Raising a lower bound with T1 and T2 operators, a few at a time: 5 electrons in 6 orbitals of GeAs at 4.25 Å

GeAs, with its nuclei 4.25 Å apart along z. We keep 5 electrons in 6 localized ROHF/def2-TZVP orbitals of the doublet, and freeze the other 60. Filled in the mean field: 1 = pz(Ge), 2 = p(As). Half filled: 3 = p′(As). Empty: 4 = p′(Ge), 5 = p(Ge), 6 = pz(As).

Let a_p and b_p remove an up and a down electron from orbital p, and E_pq = a_p†a_q + b_p†b_q. Then H = Σ h_pq E_pq + ½ Σ (pq|rs) (E_pq E_rs − δ_qr E_ps) is defined by these rounded integrals, with h_pq = h_qp and (pq|rs) = (qp|rs) = (rs|pq). Any others are set to zero. That can drop small repulsion integrals. With that and the rounding, this H is only a model of the active space. Energies are in millihartree.
h11 = −986, h22 = −1247, h33 = −1255, h44 = −939, h55 = −939, h66 = −1250, h16 = 80, h24 = 8, h25 = 1, h35 = 4
(11|11) = 323, (11|22) = 137, (11|33) = 137, (11|44) = 303, (11|55) = 303, (11|66) = 159, (22|22) = 376, (22|33) = 338, (22|44) = 120, (22|55) = 119, (22|66) = 331, (33|33) = 389, (33|44) = 119, (33|55) = 119, (33|66) = 334, (44|44) = 362, (44|55) = 320, (44|66) = 137, (55|55) = 362, (55|66) = 137, (66|66) = 368
(14|14) = 19, (15|15) = 19, (16|16) = 20, (23|23) = 21, (26|26) = 22, (36|36) = 21, (45|45) = 21
(11|16) = 38, (11|24) = 6, (11|35) = 4, (22|16) = −41, (22|24) = −10, (22|35) = −6, (33|16) = −42, (33|24) = −9, (33|35) = −7, (44|16) = 40, (44|24) = 8, (44|35) = 4, (55|16) = 40, (55|24) = 6, (55|35) = 5, (66|16) = −44, (66|24) = −8, (66|35) = −5
(12|26) = −4, (13|36) = −4, (14|46) = 5, (15|56) = 5, (16|24) = 3, (16|35) = 2

E₀ is the lowest energy of this finite-basis H for 5 electrons with total spin 1/2. ⟨H⟩ is linear in the moments γ_pq = ⟨E_pq⟩ and Γ(pq|rs) = ⟨E_pq E_rs⟩ − δ_qr γ_ps, the spin-free one- and two-electron reduced density matrices (RDMs). As H is real, we can take the state to be real, with γ_pq = γ_qp and Γ(pq|rs) = Γ(rs|pq) = Γ(qp|sr). Minimizing ⟨H⟩ over all values of the moments that meet a chosen set of necessary conditions is a semidefinite program, and gives a lower bound (the variational 2-RDM method, or bootstrap).

Our operators are the excitations E_pq, the triplet excitations M_pq = √6 b_p†a_q, the singlet pairs S_pq = b_q a_p + b_p a_q, the triplet pairs T_pq = √6 a_q a_p, the hole pairs S† and T†, and c_p = √2 a_p and c†. The square roots only clear fractions. Averaging a state over all directions of its spin leaves γ and Γ unchanged, so we always do so, for trial states too. Then γ and Γ determine the averages of our operators' products, through ⟨a_p†a_q⟩ = γ_pq/2, ⟨a_p†b_r†b_s a_q⟩ = [2Γ(pq|rs) + Γ(ps|rq)]/6 and ⟨a_p†a_r†a_s a_q⟩ = [Γ(pq|rs) − Γ(ps|rq)]/6, and the same with a and b exchanged.

The N-representability conditions that we impose are:
- Sum rules, two for the number of electrons and one for the total spin: Σ γ_pp = 5, Σ_r Γ(pq|rr) = 4γ_pq and Σ Γ(pq|qp) = −4.
- The square O†O has ⟨O†O⟩ ≥ 0 for every real combination O of the operators in a chosen basis, so that their moment matrix ⟨A†B⟩ is positive semidefinite. It has a block for each type of operator, and the constant 1 counts as type E. Complete blocks give the P (S, T), Q (S†, T†) and G (E, M) conditions.

For a cubic operator O, the three-body terms cancel in the anticommutator {O†, O} = O†O + OO†, which we take as its square. So ⟨{O†, O}⟩ ≥ 0 is one more condition on the same moments (Erdahl). Cubic operators in the basis get blocks of their own, with entries ⟨{A†, B}⟩. The blocks Ec and Ma hold the products E_pq c_r (spin 1/2) and M_pq a_r (spin 3/2), and if complete they give the T2 condition. Sc and Ta hold S_pq c_r (spin 1/2) and T_pq a_r (spin 3/2), and give T1. Not all are independent, as S_pq c_r + S_qr c_p + S_rp c_q = 0.

This H is small enough to diagonalize, so we do that first. To make a trial state, we take the main kets of the exact lowest state, and optimize and round their amplitudes. This trial state, which we don't normalize, gives an upper bound. In its kets, pq creates the singlet pair a_p†b_q† + a_q†b_p†, pp creates a_p†b_p†, and a lone p creates a_p†.
ψ = 100|11 35 2⟩ + 84|13 56 2⟩ + 81|12 35 6⟩ + 80|16 25 3⟩ + 49|11 23 5⟩ + 27|25 66 3⟩ − 14|16 33 2⟩ − 13|16 24 3⟩ + 13|23 66 5⟩ + 9|11 33 2⟩ − 7|26 33 1⟩ + 5|11 24 3⟩ − 4|14 26 3⟩ − 4|16 23 4⟩ − 4|24 36 1⟩ + 3|35 66 4⟩ + 3|55 66 2⟩ + 2|11 23 4⟩ − 2|16 22 3⟩ − 2|33 66 2⟩ − |22 36 1⟩ − |24 66 3⟩
Its energy is U ≈ −3675.438. The orbitals hold 1.10, 1.00, 1.00, 0.00, 0.99 and 0.90 electrons, each rounded separately. By the gap we mean U minus the lower bound, and by a gain or loss a rise or fall of the lower bound. We also use E₀ to judge our progress and decide when to stop.

We start with every linear and quadratic operator in the basis. The bound is then −3678.84.

At each step we look for single operators or small groups that would rule out the current minimizer, and shortlist them, mainly by cheap estimates that use ψ. We try each candidate by solving again, and keep the one that raises the bound most per operator. Those that we show or work through are picked afterwards: the winner, and a sample that favours large gains and violations. Choices are made before rounding, and ties or very near ties are broken arbitrarily. Gains, losses and computed bounds follow from the rounded gaps, so a very small gain or loss shows as zero. Moments, matrix entries, weights and other diagnostics are each rounded from unrounded values, so they can disagree in the last digits, or show as zero when small. Numbers are computed in floating point unless they are called proved. Proved bounds are rounded outwards, and the windows between them come from the printed numbers. By the minimizer we mean the optimal moments, taken near their analytic centre if they aren't unique.

The dual solution is a certificate: it writes ⟨H⟩ as the bound plus nonnegative terms, such as weighted squares. A term's slack is its value in ψ, so the slacks add up to the gap and show where the bound, or ψ, falls short. In a tight certificate, an operator's square can therefore have a large weight only if the operator nearly annihilates ψ. A certificate's split into squares isn't unique, so squares that we quote in different places can come from different splits.

Step 1. The gap is 3.40. We try 18 candidates, and show 5.
Terms with most slack, taking at most one from each block: the square of M66 + 0.93 M11 + 0.57 M55 + 0.56 M16 + … with weight 0.84 has 1.3; the square of T56 − 0.45 T13 − 0.23 T15 + 0.07 T12 + … with weight 0.45 has 0.36; the square of E55 + E44 + 0.93 E11 − 2.02 + … with weight 204 has 0.27.
Gains from some candidates: E23c5 → 0.03; E52c2 → 0.03; M11a3, M22a3 and M63a6 → 0.24; M11a6, M22a6, M33a6 and M61a6 → 0.50; T12a6 and T14a6 → 0.13.
A larger group can help where its members can't. So when progress is slow, we may also add many of a block's operators at once, and repeatedly drop those that the certificate needs least. Of the groups along the way that are small enough for one step (never over 14) and keep over 15% of the gain that the pruning starts with, we take the one that gains most per operator. Blocks that are hardly violated or lack fewer than four operators are left out. A dash means that the operators added gain too little to be worth pruning, or that pruning left no such group. In blocks Ec, Ma and Sc the pruning starts from only 64 of the missing operators.
block | lowest eigenvalue if complete | missing operators | gain from all | group left by pruning | its gain | per operator
Ec | −0.58 | 216 | 3.10 | E11c2, E22c4, E32c3, E33c4, E34c3, E42c4, E44c2, E52c3, E52c5, E53c2, E55c2, E62c6, E66c2 | 0.53 | 0.041
Ma | −0.71 | 90 | 1.53 | M11a3, M22a3, M43a4, M53a5, M61a3, M63a6 | 0.84 | 0.14
Sc | −0.68 | 90 | 2.05 | S11c6, S22c1, S33c1, S66c1 | 0.44 | 0.11
Ta | −0.21 | 20 | 0.38 | T12a6, T13a6, T14a6, T15a6 | 0.31 | 0.078
We keep M11a3, M22a3, M43a4, M53a5, M61a3 and M63a6.

If a square averages to −v at the minimizer, forcing it up to zero should raise the bound by about kv²/2, where k is its stiffness. A new operator often gains more than that, since it allows other squares too. One extra solve gives the stiffness of every square: 1/k = gᵀ(∇²Φ)⁻¹g, where g is the gradient of that average with respect to the independent moments, and Φ = −μ Σ log det is the interior-point solver's barrier, summed over the blocks and scalar inequalities, at the central path's point with μ = gap/200.

Step 2. The gap is 2.562. We try 30 candidates, and show 7.
The minimizer has Γ(25|52) = −0.36 (0.34 in ψ; coefficient 0 in ⟨H⟩) and Γ(33|55) = 0.69 (0.99 in ψ). For A = E23c5 and B = E25c3,
⟨{A†, A}⟩ = 2γ22 − Γ(22|55) + 2Γ(23|32) + Γ(33|55) = −0.03
⟨{A†, B}⟩ = −γ22 − Γ(23|32) − Γ(25|52) + Γ(35|53) = 0.74, ⟨{B†, B}⟩ = 2γ22 − Γ(22|33) + 2Γ(25|52) + Γ(33|55) = 0.98
So O = A − 0.5B has ⟨{O†, O}⟩ = −0.53, against 0.66 in ψ.
Adding E23c5 and E25c3 would give the enlarged matrix the lowest eigenvalue −0.42, whose eigenvector's square has stiffness 1.0, which suggests a gain of 0.088. They gain 0.194, and separately they gain 0.025 and 0.000.
Other candidates:
add | lowest eigenvector of the enlarged matrix | eigenvalue −v | eigenvector's square in ψ | k | kv²/2 | gain
E32c4 | E32c4 | −0.028 | 0.0062 | 67 | 0.026 | 0.023
M13a6 | 0.6 M11a3 + 0.4 M22a3 − 0.4 M43a4 − 0.3 M13a6 + … | −0.076 | 0.46 | 3.2 | 0.009 | 0.129
M24a5 | 0.9 M53a5 + 0.3 M11a3 + 0.2 M63a6 − 0.2 M24a5 + … | −0.051 | 1.0 | 1.0 | 0.001 | 0.019
S22c4 | S22c4 | −0.079 | 0.0005 | 16 | 0.050 | 0.039
S23c5, S25c3 | 0.9 S23c5 − 0.5 S25c3 | −0.37 | 0.57 | 1.0 | 0.068 | 0.127
S23c5, S35c2 | S23c5 + 0.3 S35c2 | −0.19 | 0.19 | 5.5 | 0.10 | 0.127
We keep M13a6, which takes two electrons from p′(As) and pz(As) and puts one into pz(Ge).

Step 3. The gap is 2.433. We try 30 candidates, and show 6.
Slack in each block or other part of the certificate, leaving out any that rounds to zero: E 0.98, M 0.64, S 0.16, S† 0.04, T 0.08, Ma 0.53.
Terms with most slack: the square of M24 + 0.83 M35 − 0.52 M61 − 0.41 M16 + … with weight 0.79 has 0.6; the square of M11a3 − 0.91 M63a6 − 0.87 M43a4 − 0.87 M53a5 + … with weight 1.3 has 0.43; the square of E55 + E44 + 0.92 E11 − 1.91 + … with weight 171 has 0.29.
Gains from some candidates: E23c5 and E25c3 → 0.181; E52c2 → 0.011; M51a6 → 0.016; S22c4 → 0.039; S23c5 and S25c3 → 0.116; S23c5 and S35c2 → 0.116.
We again add many operators at once and prune them. In blocks Ec, Ma and Sc the pruning starts from only 64 of the missing operators.
block | lowest eigenvalue if complete | missing operators | gain from all | group left by pruning | its gain | per operator
Ec | −0.51 | 216 | 2.130 | E23c5, E52c3, E53c2 | 0.135 | 0.045
Ma | −0.53 | 83 | 0.568 | M11a2, M11a4, M11a5, M14a6, M15a6, M32a3, M42a4, M42a5, M52a5, M53a4, M61a2, M61a4, M61a5, M62a6 | 0.414 | 0.030
Sc | −0.47 | 90 | 1.647 | S11c6, S22c1, S33c1, S66c1 | 0.328 | 0.082
Ta | −0.093 | 20 | 0.012 | – | – | –
We keep E23c5 and E25c3.

Step 4. The gap is 2.252. We try 48 candidates, and show 5.
Gains from some candidates: E22c5, E24c3 and E33c5 → 0.089; E43c3 → 0.017; M42a5 and M43a5 → 0.045; S11c6 and S66c1 → 0.127; S22c5 and S24c3 → 0.071.
We again add many operators at once and prune them. In blocks Ec, Ma and Sc the pruning starts from only 64 of the missing operators.
block | lowest eigenvalue if complete | missing operators | gain from all | group left by pruning | its gain | per operator
Ec | −0.41 | 214 | 1.949 | E13c6, E16c3, E22c5, E24c3, E24c6, E33c1, E33c5, E35c6, E44c1, E44c3, E55c1, E55c3, E63c6, E66c1 | 0.174 | 0.012
Ma | −0.23 | 83 | 0.422 | M11a5, M15a6, M42a5, M61a5 | 0.175 | 0.044
Sc | −0.34 | 90 | 1.466 | S11c6, S22c1, S33c1, S66c1 | 0.294 | 0.074
We keep S11c6, S22c1, S33c1 and S66c1.

Step 5. The gap is 1.958. We try 30 candidates, and show 5.
Gains from some candidates: E22c5, E24c3 and E33c5 → 0.055; S22c5, S23c4 and S24c3 → 0.065; S23c1 → 0.004; S35c6 → 0.066; S56c3 → 0.050.
We again add many operators at once and prune them. In blocks Ec, Ma and Sc the pruning starts from only 64 of the missing operators.
block | lowest eigenvalue if complete | missing operators | gain from all | group left by pruning | its gain | per operator
Ec | −0.31 | 214 | 1.657 | E11c1, E11c6, E13c6, E22c1, E22c5, E22c6, E24c3, E24c6, E33c1, E33c5, E35c6, E44c1, E55c1, E66c1 | 0.199 | 0.014
Ma | −0.15 | 83 | 0.296 | M11a5, M15a6, M42a5 | 0.083 | 0.028
Sc | −0.24 | 86 | 1.172 | S46c2, S56c3 | 0.178 | 0.089
We keep S46c2 and S56c3.

Step 6. The gap is 1.780. We try 31 candidates, and show 7.
The minimizer has Γ(11|22) = 1.076 (1.102 in ψ) and γ22 = 1.007 (1.000 in ψ). For A = S22c1 and B = S56c2,
⟨{A†, A}⟩ = 8 − 4γ11 − 8γ22 + 4Γ(11|22) + 4Γ(22|22) = 0.018
⟨{A†, B}⟩ = −2Γ(15|26) − 2Γ(16|25) = −0.275, ⟨{B†, B}⟩ = 4 − 2γ22 − 2γ55 − 2γ66 + Γ(22|55) + Γ(22|66) + 2Γ(55|66) + 2Γ(56|65) = 2.32
So O = A + 0.1B has ⟨{O†, O}⟩ = −0.014, against 0.026 in ψ.
Adding S56c2 would give eigenvalue −0.021 and stiffness 10, so we expect 0.002. It gains 0.005.
Other candidates:
add | eigenvector | −v | in ψ | k | kv²/2 | gain
E22c3 | E23c5 − 0.09 E25c3 − 0.05 E22c3 | −0.0058 | 0.025 | 240 | 0.004 | 0.010
M53a4 | 0.5 M11a3 − 0.5 M63a6 − 0.4 M53a5 + 0.4 M53a4 + … | −0.10 | 0.19 | 1.7 | 0.009 | 0.008
S24c6 | 0.9 S22c1 + 0.4 S24c6 + 0.2 S46c2 − 0.2 S11c6 + … | −0.039 | 0.035 | 38 | 0.029 | 0.058
S26c4 | 0.9 S22c1 − 0.4 S26c4 − 0.2 S11c6 − 0.1 S46c2 + … | −0.041 | 0.038 | 33 | 0.028 | 0.058
S33c6 | 0.8 S33c1 − 0.6 S33c6 − 0.09 S56c3 + 0.05 S66c1 + … | −0.043 | 0.012 | 7.6 | 0.007 | 0.008
S36c1 | S36c1 | −0.016 | 0.0026 | 130 | 0.017 | 0.017
We keep S24c6, which takes three electrons from p(As), p′(Ge) and pz(As). The new certificate has S24c6 in the square of S22c1 + 0.5 S33c1 + 0.2 S66c1 + 0.17 S24c6 + …, with weight 3.4, and its cross terms with S24c6 supply 2.4 of the coefficient 6 of Γ(16|24) in ⟨H⟩.

Step 7. The gap is 1.722. We try 48 candidates, and show 11.
The minimizer has Γ(22|44) = 0.36 (0.00 in ψ). For A = E23c4, B = E25c2 and C = E35c3,
⟨{A†, A}⟩ = 2γ22 − Γ(22|44) + 2Γ(23|32) + Γ(33|44) = 0.016
⟨{A†, B}⟩ = Γ(24|53) = 0.23, ⟨{B†, B}⟩ = 2γ22 − Γ(22|22) + Γ(22|55) + 2Γ(25|52) = 2.62
⟨{A†, C}⟩ = −Γ(24|53) = −0.23, ⟨{B†, C}⟩ = −Γ(23|32) = 1.00, ⟨{C†, C}⟩ = 2γ33 − Γ(33|33) + Γ(33|55) + 2Γ(35|53) = 2.94
So O = A − 0.1B + 0.1C has ⟨{O†, O}⟩ = −0.040, against 0.054 in ψ.
Adding E23c4, E25c2 and E35c3 would give eigenvalue −0.061 and stiffness 4.6, so we expect 0.009. They gain 0.025, and separately they gain 0.000, 0.002 and 0.003.
Other candidates:
add | eigenvector | −v | in ψ | k | kv²/2 | gain
E11c3 | E23c5 − 0.1 E25c3 − 0.05 E11c3 | −0.0055 | 0.029 | 180 | 0.003 | 0.006
E23c6, E25c1, E26c5 | 0.9 E23c6 − 0.5 E26c5 − 0.2 E25c1 | −0.044 | 0.055 | 27 | 0.026 | 0.028
M53a4 | 0.6 M11a3 − 0.5 M63a6 − 0.4 M53a5 + 0.2 M53a4 + … | −0.033 | 0.13 | 4.1 | 0.002 | 0.004
S22c5, S23c4, S24c3 | 0.8 S22c5 + 0.5 S23c4 − 0.3 S24c3 | −0.16 | 0.071 | 2.4 | 0.031 | 0.054
S22c5, S24c3 | S22c5 − 0.3 S24c3 | −0.10 | 0.072 | 3.4 | 0.017 | 0.024
S22c6 | 0.7 S22c1 − 0.6 S22c6 + 0.2 S24c6 + 0.1 S46c2 + … | −0.078 | 0.017 | 8.8 | 0.027 | 0.032
S35c6 | 0.8 S33c1 + 0.4 S35c6 + 0.3 S56c3 − 0.2 S11c6 + … | −0.040 | 0.070 | 32 | 0.026 | 0.049
S36c1 | S36c1 | −0.016 | 0.0026 | 140 | 0.018 | 0.020
S36c5 | 0.8 S33c1 − 0.5 S36c5 − 0.2 S11c6 − 0.2 S66c1 + … | −0.044 | 0.080 | 24 | 0.023 | 0.049
S56c2 | S22c1 + 0.1 S24c6 + 0.1 S56c2 − 0.09 S11c6 + … | −0.028 | 0.039 | 8.9 | 0.003 | 0.005
We keep S35c6, which takes three electrons from p′(As), p(Ge) and pz(As).

Step 8. The gap is 1.673. We try 31 candidates, and show 8.
Slack by part: E 0.50, M 0.50, S 0.09, S† 0.02, T 0.03, Ec 0.04, Ma 0.34, Sc 0.15.
The minimizer has Γ(11|66) = 0.853 (0.881 in ψ). For A = E36c1,
⟨{A†, A}⟩ = 2γ33 − Γ(11|33) + Γ(11|66) + 2Γ(36|63) = −0.010
So O = A has ⟨{O†, O}⟩ = −0.010, against 0.0026 in ψ.
Adding E36c1 would give eigenvalue −0.010 and stiffness 200, so we expect 0.010. It gains 0.014.
Other candidates:
add | eigenvector | −v | in ψ | k | kv²/2 | gain
E61c3 | E23c5 − 0.1 E25c3 + 0.07 E61c3 | −0.012 | 0.044 | 48 | 0.003 | 0.006
M42a5 | 0.5 M43a4 − 0.5 M11a3 + 0.5 M53a5 + 0.1 M42a5 + … | −0.0065 | 0.089 | 120 | 0.003 | 0.012
M53a4 | 0.6 M11a3 − 0.5 M63a6 − 0.4 M53a5 + 0.3 M53a4 + … | −0.032 | 0.14 | 3.6 | 0.002 | 0.003
S12c4 | 0.7 S22c1 + 0.5 S24c6 + 0.4 S46c2 + 0.1 S12c4 + … | −0.010 | 0.010 | 130 | 0.007 | 0.012
S13c5 | 0.8 S33c1 + 0.4 S35c6 + 0.3 S56c3 + 0.1 S13c5 + … | −0.021 | 0.013 | 140 | 0.031 | 0.051
S22c6 | 0.7 S22c1 − 0.6 S22c6 + 0.2 S24c6 + 0.1 S46c2 + … | −0.066 | 0.019 | 9.4 | 0.020 | 0.021
S33c6 | 0.7 S33c1 − 0.6 S33c6 + 0.2 S35c6 + 0.1 S56c3 + … | −0.059 | 0.025 | 10 | 0.017 | 0.014
We keep S13c5, which takes three electrons from pz(Ge), p′(As) and p(Ge). The new certificate has S13c5 in the square of S33c1 + 0.34 S35c6 + 0.26 S56c3 + 0.08 S13c5 + …, with weight 3.8, and its cross terms with S13c5 supply 1.3 of the coefficient 8 of γ35 in ⟨H⟩.

Step 9. The gap is 1.622. We try 48 candidates, and show 5.
Terms with most slack: the square of M24 + 0.72 M35 − 0.67 M16 − 0.25 M61 + … with weight 0.75 has 0.49; the square of M11a3 − 0.81 M63a6 − 0.77 M43a4 − 0.76 M53a5 + … with weight 1.2 has 0.33.
Gains from some candidates: E24c3 and E53c3 → 0.004; M42a5 → 0.010; M43a5 and M53a4 → 0.006; S12c4 → 0.021; S22c6 → 0.033.
We again add many operators at once and prune them. In blocks Ec, Ma and Sc the pruning starts from only 64 of the missing operators.
block | lowest eigenvalue if complete | missing operators | gain from all | group left by pruning | its gain | per operator
Ec | −0.16 | 214 | 1.325 | – | – | –
Ma | −0.20 | 83 | 0.183 | M11a2, M11a5, M15a6, M32a3, M42a4, M42a5, M52a5, M61a5, M62a6 | 0.070 | 0.0078
Sc | −0.21 | 81 | 0.836 | S22c5, S22c6, S23c4, S26c1, S33c6, S34c2, S36c1 | 0.415 | 0.059
We keep S22c5, S22c6, S23c4, S26c1, S33c6, S34c2 and S36c1.

At step 6 we also tried adding many operators at once and pruning them, but got no better small group. With 25 operators added, the bound is −3676.645 and the gap is 1.207. We stop here to keep the program small.

To judge what completing one block would gain, we can add up kv²/2 over the negative eigenvectors that it would have at the last minimizer:
block | lowest eigenvalue | Σ kv²/2 | gain
Ec | −0.30 | 0.72 | 0.917
Ma | −0.19 | 0.057 | 0.176
Sc | −0.35 | 0.16 | 0.421
Ta | 0.075 | 0 | 0.000
Completing every cubic block would leave a gap of 0.262.

To see which of the first 8 choices still matter, we take each out of the final basis in turn:
operators | gain when added | loss if removed now
M11a3, M22a3, M43a4, M53a5, M61a3, M63a6 | 0.84 | 0.652
M13a6 | 0.129 | 0.068
E23c5, E25c3 | 0.181 | 0.310
S11c6, S22c1, S33c1, S66c1 | 0.294 | 0.900
S46c2, S56c3 | 0.178 | 0.064
S24c6 | 0.058 | 0.157
S35c6 | 0.049 | 0.108
S13c5 | 0.051 | 0.020

Call an orbital full if it holds over 1.5 electrons in ψ, empty if under 0.5, and otherwise half-full. This is what the bound loses when a whole class of operators is taken out of the basis, leaving aside the constant and any linear operators:
block | takes electrons from | puts them into | operators | loss
Ec | half-full, half-full | half-full | 2 | 0.310
Ma | half-full, half-full | half-full | 6 | 0.652
Ma | empty, half-full | empty | 1 | 0.393
Sc | half-full, half-full, half-full | – | 12 | 1.041
Sc | empty, half-full, half-full | – | 4 | 0.400

The sum-of-squares certificate for the conditions that we chose, rounded to rational numbers and verified in exact arithmetic, proves E₀ ≥ −3676.646. These are some of its main squares:
weight | operator | slack
192 | E55 + E44 + 0.96 E11 − 2.02 + … | 0.06
10 | S11 + 0.57 S16 + 0.27 S66 − 0.03 S24 + … | 0.003
3.9 | S33c1 − 0.4 S33c6 + 0.31 S35c6 + 0.2 S56c3 + … | 0.08
2.8 | S22c1 − 0.49 S22c6 + 0.49 S66c1 + 0.29 S24c6 + … | 0.08
1.0 | M11a3 − 0.9 M63a6 − 0.85 M43a4 − 0.82 M53a5 + … | 0.32
0.84 | S33c6 + 0.27 S56c3 + 0.26 S35c6 + 0.15 S13c5 + … | 0.03
To see why E55 and the constant go together, note that E55|13 56 2⟩ = |13 56 2⟩. So this ket of ψ is annihilated by E55 − 1. Its square averages to 0.006 in ψ, against 1.0 for E55 alone.

With the trial state, we have proved −3676.646 ≤ E₀ ≤ −3675.438, a window of 1.208. Our earlier diagonalization gave E₀ ≈ −3675.510, so the lower bound is off by 1.136 and the upper by 0.072.